Bottom of the lowest band, from local energies, in a body-centred cubic lattice with space group Ia3̄d

A particle in the infinite continuum has H = −∇² + V, where

V = 6 C₁ − 2.5 C₂
C₁ = sin 2x cos y sin z + cyclic
C₂ = cos(2x + 2y) + cos(2x − 2y) + cyclic

Lengths are in units of a/2π and energies of (2πħ/a)²/2m, for a cube of side a. Reciprocal vectors G = (h, j, l) have integer entries with h + j + l even, and |G|² = h² + j² + l². Bound the least energy E₀, which is measured from V's mean. “+ cyclic” adds the two images, under x → y → z → x, of all the terms before it in its sum.

Bounds are rounded outwards (lower ones down, upper ones up). Percentages come from the printed numbers.

Term by term V ≥ −(6×3 + 2.5×6) = −33, and subdividing the cell proves V ≥ v = −15.1. To improve on E₀ ≥ −15.1, write H = (∇ + ∇S)†·(∇ + ∇S) + ε, with S real and periodic. Here ε = V + ∇²S − |∇S|² is the local energy of exp(−S). The first term is nonnegative and annihilates exp(−S), so min ε ≤ E₀ ≤ max ε (Barta).

Build S from C₁ and C₂. Each symmetrized wave C below has −∇²C = tC, so its coefficient in ∇Cᵢ·∇Cⱼ is that in CᵢCⱼ times (tᵢ + tⱼ − t)/2.

wave | t | size at most
C₁ | 6 | 3
C₂ | 8 | 6
C₃ = sin 3x sin 2y cos z − cos 3x sin y sin 2z + cyclic | 14 | 6
C₄ = cos 4x + cos 4y + cos 4z | 16 | 3
C₅ = cos 4x cos 2y − cos 4x cos 2z + cyclic | 20 | 6
C₆ = cos 3x sin 3y sin 2z + cyclic | 22 | 3
C₇ = cos 4x cos 2y cos 2z + cyclic | 24 | 3
C₈ = sin 4x cos 3y sin z + sin 4x cos y sin 3z + cyclic | 26 | 6
C₉ = cos(4x + 4y) + cos(4x − 4y) + cyclic | 32 | 6

C₁² = 3/8 + (1/4) C₁ − (1/16) C₂ + (1/4) C₃ − (1/8) C₄ − (1/8) C₅ − (1/4) C₆ + (1/8) C₇, so |∇C₁|² = 9/4 + (3/4) C₁ − (1/8) C₂ − (1/4) C₃ + (1/4) C₄ + (1/2) C₅ + (5/4) C₆ − (3/4) C₇
C₁C₂ = −(1/2) C₁ + (1/2) C₃ + (1/2) C₆ + (1/2) C₈, so ∇C₁·∇C₂ = −2 C₁ − 2 C₆ − 3 C₈
C₂² = 3 + 2 C₂ + 2 C₄ + 4 C₇ + (1/2) C₉, so |∇C₂|² = 24 + 8 C₂ − 16 C₇ − 4 C₉

For S = s₁C₁ + s₂C₂, ε has mean −2.25 s₁² − 24 s₂², and its terms include C₁ times 6 − 6 s₁ − 0.75 s₁² + 4 s₁s₂ and C₂ times −2.5 − 8 s₂ + 0.125 s₁² − 8 s₂².

The coefficients 1 and −0.3125 would make ∇²S cancel V. Tuned for a term-by-term estimate, S = 0.73 C₁ − 0.075 C₂ gives
ε = −1.334025 + 1.001325 C₁ − 1.8783875 C₂ + 0.133225 C₃ − 0.133225 C₄ − 0.26645 C₅ − 0.885125 C₆ + 0.489675 C₇ − 0.3285 C₈ + 0.0225 C₉.
The waves add up to at most 23.303 in size, so E₀ ≥ −24.64, which is no better than v.

Tuned for the true minimum, S = 0.36 C₁ − 0.23 C₂ gives
ε = −1.5612 + 3.4116 C₁ − 1.067 C₂ + 0.0324 C₃ − 0.0324 C₄ − 0.0648 C₅ − 0.4932 C₆ + 0.9436 C₇ − 0.4968 C₈ + 0.2116 C₉.
Subdivision proves −5.54 ≤ ε ≤ 5.8 everywhere.

Since min ε is concave in S, it can be maximized numerically, and then proved by subdivision. The listed waves join S in order of their terms' sizes in the last ε above. The shortfall is measured from the upper end of −4.064 ≤ E₀ ≤ −4.063, which Ritz's method and a Schur complement give in 659 fully symmetric functions (the ground state is positive, so it has that symmetry).

waves in S | rounded coefficients of C₁, C₂ | E₀ ≥ | relative shortfall | time
C₁ and C₂ | 0.36, −0.23 | −5.54 | 36% | 2.5 s
+ C₇, C₈ | 0.44, −0.28 | −4.70 | 16% | 0.6 s
+ C₅, C₆, C₉ | 0.47, −0.29 | −4.55 | 12% | 0.7 s
+ C₃, C₄ | 0.46, −0.29 | −4.54 | 12% | 0.8 s

Second-order perturbation theory gives −6²×(3/8)/6 − 2.5²×3/8 ≈ −4.594, which is provably too low, by about 13% of |E₀|.

Scale V by λ, and compare the first row's bound and relative shortfall with those of the Schur complement on the 3 functions of least t, which lowers λV among the rest to a floor proved afresh for each λ. Barta's bounds use the unrounded coefficients.

λ | E₀ at most | floor of λV | rounded coefficients in S | Barta | Schur
0.25 | −0.28043 | −3.76 | 0.18, −0.078 | −0.506 (80%) | −0.28101 (0.21%)
1 | −4.063 | −15.1 | 0.36, −0.23 | −5.54 (36%) | −4.99 (23%)
4 | −35.3 | −60.1 | 0.68, −0.51 | −37.6 (6.5%) | −54.8 (55%)

Barta's bound is the higher only at λ = 4.